Two electrons in BeH₃⁵⁺, with neighbouring nuclei 0.4 bohr apart

Nuclei of charges 4, 1, 1 and 1 are fixed with the last three 0.4 bohr from the first, along x, −x and y. In atomic units and in the continuum, an electron has h = −∇²/2 − Σ Zₖ/rₖ. Bound the lowest level E of H = h₁ + h₂ + 1/r₁₂.

Final and intermediate bounds are rounded outwards (lower ones down, upper ones up). Gaps come from the printed bounds.

1. The united atom. Sharing the kinetic energy and the repulsion as 4/7, 1/7, 1/7, 1/7 makes H an average of ions of charge 7. Their bare ground state has ⟨r₁₂⟩ = 5/16, so Bazley's projection gives E ≥ −49 + min(16/5, 147/8) = −45.8.

2. The two lowest levels e₁ and e₂ of h. With K = (κ² − ∇²)/2, each 1/rₖ is K/κ on e^(−κrₖ) and at most K/(2κ) on its K-orthogonal complement (Coulomb Sturmians). In K's inner product their normalized overlap is S = (1 + κd)e^(−κd) at distance d. So h's nth level is at least −κ²/2 if Σ Zₖ + λₙ ≤ 2κ, where λₙ is the nth largest eigenvalue of SₖₗZₗ.
At κ = 5.72, S is at most 0.3337 (d = 0.4), 0.1666 (d = 0.4√2) and 0.0575 (d = 0.8), and λ₁ is at most the largest row sum with the weights 1, 0.42, 0.42, 0.43:
nucleus 1: 4 + 1.27·0.3337 ≤ 4.424
nuclei 2 and 3: 1 + (4·0.3337 + 0.43·0.1666 + 0.42·0.0575)/0.42 ≤ 4.407
nucleus 4: 1 + (4·0.3337 + 0.84·0.1666)/0.43 ≤ 4.430
As 7 + 4.430 ≤ 2·5.72, e₁ ≥ −5.72²/2 ≥ −16.36.
At κ = 4.31, S, rounded up by less than 0.001, is 0.486, 0.301 and 0.142, and by interlacing λ₂ is at most the largest absolute row sum after removing nucleus 1:
nuclei 2 and 3: 1 + 0.301 + 0.142 = 1.443
nucleus 4: 1 + 2·0.301 = 1.602
As 7 + 1.602 ≤ 2·4.31, e₂ ≥ −9.29. Without repulsion, E ≥ −2·16.36 = −32.72.

3. Projecting on the unknown orbital. With Δ = e₂ − e₁, the dipole sum rule limits each coordinate's variance in h's ground state to 1/(2Δ), so ⟨r₁₂⟩ ≤ √(3/Δ) for two electrons in it. Bazley's bound 2e₁ + min(√(Δ/3), Δ) rises with both levels, so their lower bounds may stand in.
E ≥ −2·16.36 + min(√(7.07/3), 7.07) ≥ −31.19.

4. A trial state. Put both electrons in e^(−s) at nucleus 1, with s = 4.2r. Its kinetic energy is (1/2)·4.2², its self-repulsion is (5/8)·4.2, and its potential is 4.2·v(s), with v = 1/s − (1/s + 1)e^(−2s).
Charge 4 at the centre: v = 1.
Charge 3 at distance 0.4: s = 1.68 and v ≥ 0.53982.
So E ≤ 4.2² − 8.4·(4 + 3·0.53982) + (5/8)·4.2 ≤ −26.93.

Result: −31.19 ≤ E ≤ −26.93. Relative to the trial state's total binding, 26.93, the gaps are 70.1% (united atom), 21.5% (no repulsion) and 15.8% (sum rule). A Gaussian basis gives e₁ ≈ −14.97 and e₂ ≈ −6.24 (uncertified), with which step 3 would give −28.23. Every triplet lies above −16.36 − 9.29 = −25.65, so at least 1.28 above E.

Second case. Nuclei of charges 4, 1, 1 and 1 are fixed with the last three 0.8 bohr from the first, along x, −x and y.

1. The united atom. As in the last case.

2. The two lowest levels e₁ and e₂ of h.
At κ = 5.52, S is at most 0.0655 (d = 0.8), 0.0141 (d = 0.8√2) and 0.0015 (d = 1.6), and λ₁ is at most the largest row sum with the weights 1, 0.087, 0.087, 0.088:
nucleus 1: 4 + 0.262·0.0655 ≤ 4.018
nuclei 2 and 3: 1 + (4·0.0655 + 0.088·0.0141 + 0.087·0.0015)/0.087 ≤ 4.028
nucleus 4: 1 + (4·0.0655 + 0.174·0.0141)/0.088 ≤ 4.006
As 7 + 4.028 ≤ 2·5.52, e₁ ≥ −5.52²/2 ≥ −15.24.
At κ = 4.06, S, rounded up by less than 0.001, is 0.166, 0.057 and 0.012, and by interlacing λ₂ is at most the largest absolute row sum after removing nucleus 1:
nuclei 2 and 3: 1 + 0.057 + 0.012 = 1.069
nucleus 4: 1 + 2·0.057 = 1.114
As 7 + 1.114 ≤ 2·4.06, e₂ ≥ −8.25. Without repulsion, E ≥ −2·15.24 = −30.48.

3. Projecting on the unknown orbital.
E ≥ −2·15.24 + min(√(6.99/3), 6.99) ≥ −28.96.

4. A trial state. Put both electrons in e^(−s) at nucleus 1, with s = 3.7r. Its kinetic energy is (1/2)·3.7², its self-repulsion is (5/8)·3.7, and its potential is 3.7·v(s), with v = 1/s − (1/s + 1)e^(−2s).
Charge 4 at the centre: v = 1.
Charge 3 at distance 0.8: s = 2.96 and v ≥ 0.33424.
So E ≤ 3.7² − 7.4·(4 + 3·0.33424) + (5/8)·3.7 ≤ −21.01.

Result: −28.96 ≤ E ≤ −21.01. Relative to the trial state's total binding, 21.01, the gaps are 118% (united atom), 45.1% (no repulsion) and 37.8% (sum rule). A Gaussian basis gives e₁ ≈ −11.76 and e₂ ≈ −5.42 (uncertified), with which step 3 would give −22.07.

Third case. Nuclei of charges 4, 1, 1 and 1 are fixed with the last three 2 bohr from the first, along x, −x and y.

1. The united atom. As in the last case.

2. The two lowest levels e₁ and e₂ of h.
At κ = 5.51, S is at most 0.0002 (d = 2), 0.0001 (d = 2√2) and 0.0001 (d = 4), and λ₁ is at most the largest row sum with the weights 1, 0.01, 0.01, 0.01:
nucleus 1: 4 + 0.03·0.0002 ≤ 4.001
nuclei 2 and 3: 1 + (4·0.0002 + 0.01·0.0001 + 0.01·0.0001)/0.01 ≤ 1.081
nucleus 4: 1 + (4·0.0002 + 0.02·0.0001)/0.01 ≤ 1.081
As 7 + 4.001 ≤ 2·5.51, e₁ ≥ −5.51²/2 ≥ −15.19.
At κ = 4.01, S, rounded up by less than 0.001, is 0.003, 0.001 and 0.001, and by interlacing λ₂ is at most the largest absolute row sum after removing nucleus 1:
nuclei 2 and 3: 1 + 0.001 + 0.001 = 1.002
nucleus 4: 1 + 2·0.001 = 1.002
As 7 + 1.002 ≤ 2·4.01, e₂ ≥ −8.05. Without repulsion, E ≥ −2·15.19 = −30.38.

3. Projecting on the unknown orbital.
E ≥ −2·15.19 + min(√(7.14/3), 7.14) ≥ −28.84.

4. A trial state. Put both electrons in e^(−s) at nucleus 1, with s = 3.7r. Its kinetic energy is (1/2)·3.7², its self-repulsion is (5/8)·3.7, and its potential is 3.7·v(s), with v = 1/s − (1/s + 1)e^(−2s).
Charge 4 at the centre: v = 1.
Charge 3 at distance 2: s = 7.4 and v ≥ 0.13513.
So E ≤ 3.7² − 7.4·(4 + 3·0.13513) + (5/8)·3.7 ≤ −16.59.

Result: −28.84 ≤ E ≤ −16.59. Relative to the trial state's total binding, 16.59, the gaps are 176% (united atom), 83.1% (no repulsion) and 73.8% (sum rule). A Gaussian basis gives e₁ ≈ −9.50 and e₂ ≈ −3.71 (uncertified), with which step 3 would give −17.61.